Contact forces on a line: energy bounds for AAAABC with masses 3 : 3 : 1

Particles on a continuous line, at zero total momentum, have H = Σpᵢ²/2mᵢ − Σgᵢⱼ δ(xᵢ − xⱼ), with ħ = 1, masses m_A = 3, m_B = 3 and m_C = 1, and couplings g_AA = −1, g_AB = 4, g_AC = 2 and g_BC = −1. Like particles are bosons. Bound the bottom E of the spectrum of AAAABC, and test its stability.

Bounds given as decimals are rounded outwards (lower ones down, upper ones up), and decimal values of ε down. Percentages come from the printed numbers.

Pairs. If the kinetic energy is shared out as Σaᵢⱼpᵢⱼ², with pᵢⱼ conjugate to xᵢ − xⱼ, each attractive pair contributes at least −g²/4a. With μ the reduced mass, the naive a = 1/(10μ) drops the pairs' overall motion, and Hall and Post's a = (mᵢ + mⱼ)/(2μΣm) does not. Their optimized version also mixes spectators' momenta into each pᵢⱼ (particles are numbered alphabetically). Percentages are gaps to the best upper bound, relative to its size.
The attractive pairs AB and AC get a = (1/15, 2/15) and E ≥ 4 × (−60) + 4 × (−15/2) = −270 (507%), or a = (1/8, 1/6) and E ≥ 4 × (−32) + 4 × (−6) = −152 (242%). With p₁₅ = (p₁ − p₅)/2 − (55/224)(p₂ + p₃ + p₄) − (13/112)p₆ and p₁₆ = (p₁ − p₆)/2 + (127/588)(p₂ + p₃ + p₄) + (13/49)p₅, the shares can be a = (0.26746, 0.21722), rounded down, and E ≥ −78.24 (76%).

Orderings. Cut space into the orderings of the particles, and split each contact's g into shares y and y′ for the two orderings that meet there. In one ordering, give the particles numbers u that step up by y from left to right. Completing the squares |∂ᵢΨ + 2mᵢuᵢΨ|², with Σmu shifted to 0, absorbs those shares and leaves the energy ε = −2[Σmu² − (Σmu)²/Σm], so E ≥ min ε. One choice is y = g/2. Another is Barta's, 2mᵢuᵢ = −∂ᵢ ln ψ for ψ = exp(−Σκᵢⱼ|xᵢ − xⱼ|) with κ = μg, and then ε is ψ's local energy. Mirror images are counted together.
Here κ = −3/2 (AA), 6 (AB), 3/2 (AC) and −3/4 (BC).
ordering | ε for y = g/2 | 2mu from ψ | its ε
AAAABC | −495/32 | −3, −6, −9, −12, 99/4, 21/4 | −1287/8
AAAACB | −255/32 | −3, −6, −9, −12, 27/4, 93/4 | −1263/8
AAABAC | −2655/32 | −3, −6, −9, 51/4, 0, 21/4 | −495/8
AAABCA | −831/32 | −3, −6, −9, 51/4, 9/4, 3 | −417/8
AAACAB | −1935/32 | −3, −6, −9, 15/4, −9, 93/4 | −1053/8
AAACBA | −711/32 | −3, −6, −9, 15/4, 45/4, 3 | −405/8
AABAAC | −2775/32 | −3, −6, 3/4, 3, 0, 21/4 | −183/8
AABACA | −5175/32 | −3, −6, 3/4, 3, 9/4, 3 | −105/8
AABCAA | −903/32 | −3, −6, 3/4, −3/4, 6, 3 | −123/8
AACAAB | −1455/32 | −3, −6, 3/4, −6, −9, 93/4 | −939/8
AACABA | −4935/32 | −3, −6, 3/4, −6, 45/4, 3 | −291/8
ABAAAC | −2055/32 | −3, −45/4, 6, 3, 0, 21/4 | −351/8
ABAACA | −3495/32 | −3, −45/4, 6, 3, 9/4, 3 | −273/8
ACAAAB | −975/32 | −3, −9/4, −3, −6, −9, 93/4 | −921/8
BAAAAC | −495/32 | −93/4, 9, 6, 3, 0, 21/4 | −999/8
Halving is limited by AABACA, where u = (0, −1/2, 3/2, 7/2, 9/2, 11/2) and E ≥ −2[621/4 − (69/2)²/16] = −5175/32 (263%). Barta's choice is limited by AAAABC, and gives E ≥ −1287/8 (262%).

Best shares. Maximizing min ε, with y + y′ ≥ g at each contact, is a convex problem, whose solution is rounded here. The last column compares its multipliers with the orderings' probabilities in the best one-term trial state, each rounded so that they add up to 1.
ordering | y | ε | probability
AAAABC | −0.39, −0.5, −0.5, 3.64, −0.97 | −50.91 | 0.094 / 0.035
AAAACB | −0.4, −0.5, −0.5, 3.46, −0.03 | −50.80 | 0.020 / 0.009
AAABAC | −0.5, −0.5, 2.53, 0.36, 1.04 | −50.71 | 0.117 / 0.098
AAABCA | −0.5, −0.5, 3.07, −0.98, 0.96 | −50.79 | 0.063 / 0.074
AAACAB | −0.5, −0.5, 2.09, −1.46, 3 | −50.78 | 0.029 / 0.014
AAACBA | −0.5, −0.5, 2.47, −0.02, 1 | −51.06 | 0.037 / 0.039
AABAAC | −0.5, 1.47, 1.47, −0.5, 1.72 | −50.79 | 0.125 / 0.155
AABACA | −0.5, 1.78, 0.93, 0.3, 0.28 | −50.69 | 0.068 / 0.116
AABCAA | −0.5, 2.13, −0.5, 1.7, −0.5 | −50.63 | 0.050 / 0.076
AACAAB | −0.5, 0.99, −0.09, −0.5, 3.22 | −50.72 | 0.037 / 0.022
AACABA | −0.5, 1.17, −0.47, 1.87, 0.78 | −50.70 | 0.048 / 0.062
ABAAAC | 0.45, 2.53, −0.5, −0.5, 1.96 | −50.69 | 0.115 / 0.126
ABAACA | 0.59, 2.22, −0.5, 0.83, 0.04 | −50.80 | 0.064 / 0.095
ACAAAB | 0.05, 1.01, −0.5, −0.5, 3.41 | −50.87 | 0.048 / 0.034
BAAAAC | 3.55, −0.5, −0.5, −0.5, 1.95 | −50.94 | 0.085 / 0.045
So E ≥ −51.06, and with six decimals in y, E ≥ −50.79 (14%, 0.1 s).

Upper bounds. The state exp(−Σ c × gap between neighbours) is continuous if each rate c depends only on the two groups that the gap separates, and an ordering then has weight Π1/c, as does its mirror image.
Barta's ψ has c = 3 (A|AAABC), 93/4 (B|AAAAC), 21/4 (C|AAAAB), 9 (AA|AABC), 57/4 (AB|AAAC), 21/4 (AC|AAAB), 30 (BC|AAAA), 18 (AAA|ABC) and 33/4 (AAB|AAC), and the weighted mean of its ε gives E ≤ −35.90. Rates (6.4, 18, 4.8, 13, 16, 8.5, 24, 19, 12) give −43.26, and a sum of six such terms gives −44.49 (7.9 s).

Result. The same method bounds the fragments, whose energies are the break-up thresholds. For the whole cluster, −50.79 ≤ E ≤ −44.49. The thresholds obey E(AAAAB) ≥ −40.99, E(AAABC) ≥ −39.13, E(AAAB) + E(AC) ≥ −34.26 and E(AAC) + E(AAB) ≥ −26.37, and the rest are no lower than the last, so AAAABC is stable by at least 3.5.